An electron in a layer with image forces and an electric field: Temple and Lehmann bounds

In effective atomic units, H = −½ d²/dz² − 0.25/z − 5z acts in the 1D continuum region 0 < z < 1, with ψ = 0 on both walls. The 1/z term is the attraction to an image charge. The electric force is 5, towards the right wall. Enclose E, the second level.

Bounds, including intermediate ones, are rounded outwards (lower ones down, upper ones up). Gaps and percentages come from the printed numbers.

If E < ρ ≤ E₃, the third level, then (H − E)(H − ρ) ≥ 0. That gives Temple's E ≥ ⟨H⟩ − variance/(ρ − ⟨H⟩) whenever ⟨H⟩ < ρ. The term −5z is at least −5. Removing the wall at z = 1 lowers every level, to the Coulomb level n = 3, so E₃ ≥ −0.25²/(2·3²) − 5 ≥ −5.004. A share 0.027 of the kinetic energy holds −0.25/z above its level n = 1, −0.03125/0.027. The other 0.973 sees the empty cavity, whose third level exceeds 44.41, so E₃ ≥ 0.973·44.41 − 0.03125/0.027 − 5 ≥ 37.05. The tangent 0.25/z ≤ (3/32)/z² + 1/6 turns the empty cavity's Bessel order 1/2 into 1/4. That function's third positive zero exceeds 9.042, so E₃ ≥ 9.042²/2 − 1/6 − 5 ≥ 35.71. Rounding down, take ρ = 37.

Put z = x and write ψ = f(x). On 0 < x < 1,
  Hf = [−2x f″ − (1 + 20x²)f]/(4x).
The measure is dx, and f needs f(0) = 0 and f(1) = 0. The first four basis functions are
  f₁ = x − x²,  Hf₁ = 3/4 + (1/4)x − 5x² + 5x³
  f₂ = x² − x³,  Hf₂ = −1 + (11/4)x + (1/4)x² − 5x³ + 5x⁴
  f₃ = x³ − x⁴,  Hf₃ = −3x + (23/4)x² + (1/4)x³ − 5x⁴ + 5x⁵
  f₄ = x⁴ − x⁵,  Hf₄ = −6x² + (39/4)x³ + (1/4)x⁴ − 5x⁵ + 5x⁶
i, j | ⟨fᵢ, fⱼ⟩ | ⟨fᵢ, Hfⱼ⟩ | ⟨Hfᵢ, Hfⱼ⟩
1, 1 | 1/30 | 1/16 | 29/112
1, 2 | 1/60 | 23/840 | 95/1344
2, 2 | 1/105 | 11/336 | 5881/10080
1, 3 | 1/105 | 9/560 | 1891/10080
2, 3 | 1/168 | 1/36 | 13133/20160
3, 3 | 1/252 | 277/10080 | 9745/11088
1, 4 | 1/168 | 1/90 | 5309/20160
2, 4 | 1/252 | 229/10080 | 19759/27720
3, 4 | 1/360 | 13/528 | 30083/29568
4, 4 | 1/495 | 2603/110880 | 320921/262080

The 2×2 secular equation 112ε² − 2184ε + 3659 = 0 has roots 1.8511 and 17.649 (rounded up), so E ≤ 17.649. Lehmann's vector, which maximizes the Temple bound, is near
  f = f₁ − 2f₂ = x − 3x² + 2x³,
  Hf = 11/4 − (21/4)x − (11/2)x² + 15x³ − 10x⁴,
with ⟨H⟩ = 141/8 ≈ 17.63 and variance 174.44. Subtracting 174.44/19.37 ≈ 9.01 gives E ≥ 8.62.
The 3×3 secular equation 192ε³ − 12840ε² + 183152ε − 289479 = 0 has roots 1.8021, 17.638 and 47.436 (rounded up), so E ≤ 17.638. Lehmann's vector is near
  f = 15f₁ − 30f₂ + f₃ = 15x − 45x² + 31x³ − x⁴,
  Hf = 165/4 − (327/4)x − (307/4)x² + (901/4)x³ − 155x⁴ + 5x⁵,
with ⟨H⟩ = 7769/440 ≈ 17.657 and variance 173.46. Subtracting 173.46/19.343 ≈ 8.968 gives E ≥ 8.68.
The 4×4 secular equation ε⁴ − 162.000ε³ + 7224.34ε² − 87768.6ε + 135441 ≈ 0 has roots 1.7989, 16.487, 47.431 and 96.285 (rounded up), so E ≤ 16.487. Lehmann's vector is near
  f = 9f₁ + 10f₂ − 83f₃ + 56f₄ = 9x + x² − 93x³ + 139x⁴ − 56x⁵,
  Hf = −13/4 + (1115/4)x − (3423/4)x² + (2081/4)x³ + 479x⁴ − 695x⁵ + 280x⁶,
with ⟨H⟩ = 1534549/92888 ≈ 16.520 and variance 2.736. Subtracting 2.736/20.48 ≈ 0.134 gives E ≥ 16.386.

More polynomials close the gap, which is given relative to Δ = E₃ − E ≈ 24.6:
functions | Ritz upper | Temple with Ritz's vector | Lehmann lower | gap/Δ | seconds
2 | 17.7 | 8.6 | 8.6 | 0.37 | 0.002
3 | 17.7 | 8.6 | 8.6 | 0.37 | 0.004
4 | 16.487 | 16.208 | 16.395 | 0.0037 | 0.005
5 | 16.482 | 16.251 | 16.401 | 0.0033 | 0.005
7 | 16.47204 | 16.47092 | 16.47165 | 1.6e-5 | 0.01
9 | 16.47201091 | 16.47200971 | 16.47201053 | 1.5e-8 | 0.01

The lower bound that each floor gives, with four functions (the last is min Hψ/ψ for a polynomial with two nodes):
floor | ρ | Lehmann
free atom | −5.004 | no bound
shared kinetic energy | 37.05 | 16.3960
inverse-square tangent | 35.71 | 16.3875
local energy | 41 | 16.4160
At ρ = 37, raising the lower bound from 16.395 to 16.47201053 closes 84% of the 4-function gap.

Local-energy bounds on the same level with ∂ψ/∂z = −σψ at z = 1:
σ | lower | upper
0 | 7.829 | 7.830
1 | 8.724 | 8.725
10 | 13.198 | 13.199
∞ (ψ = 0) | 16.472 | 16.473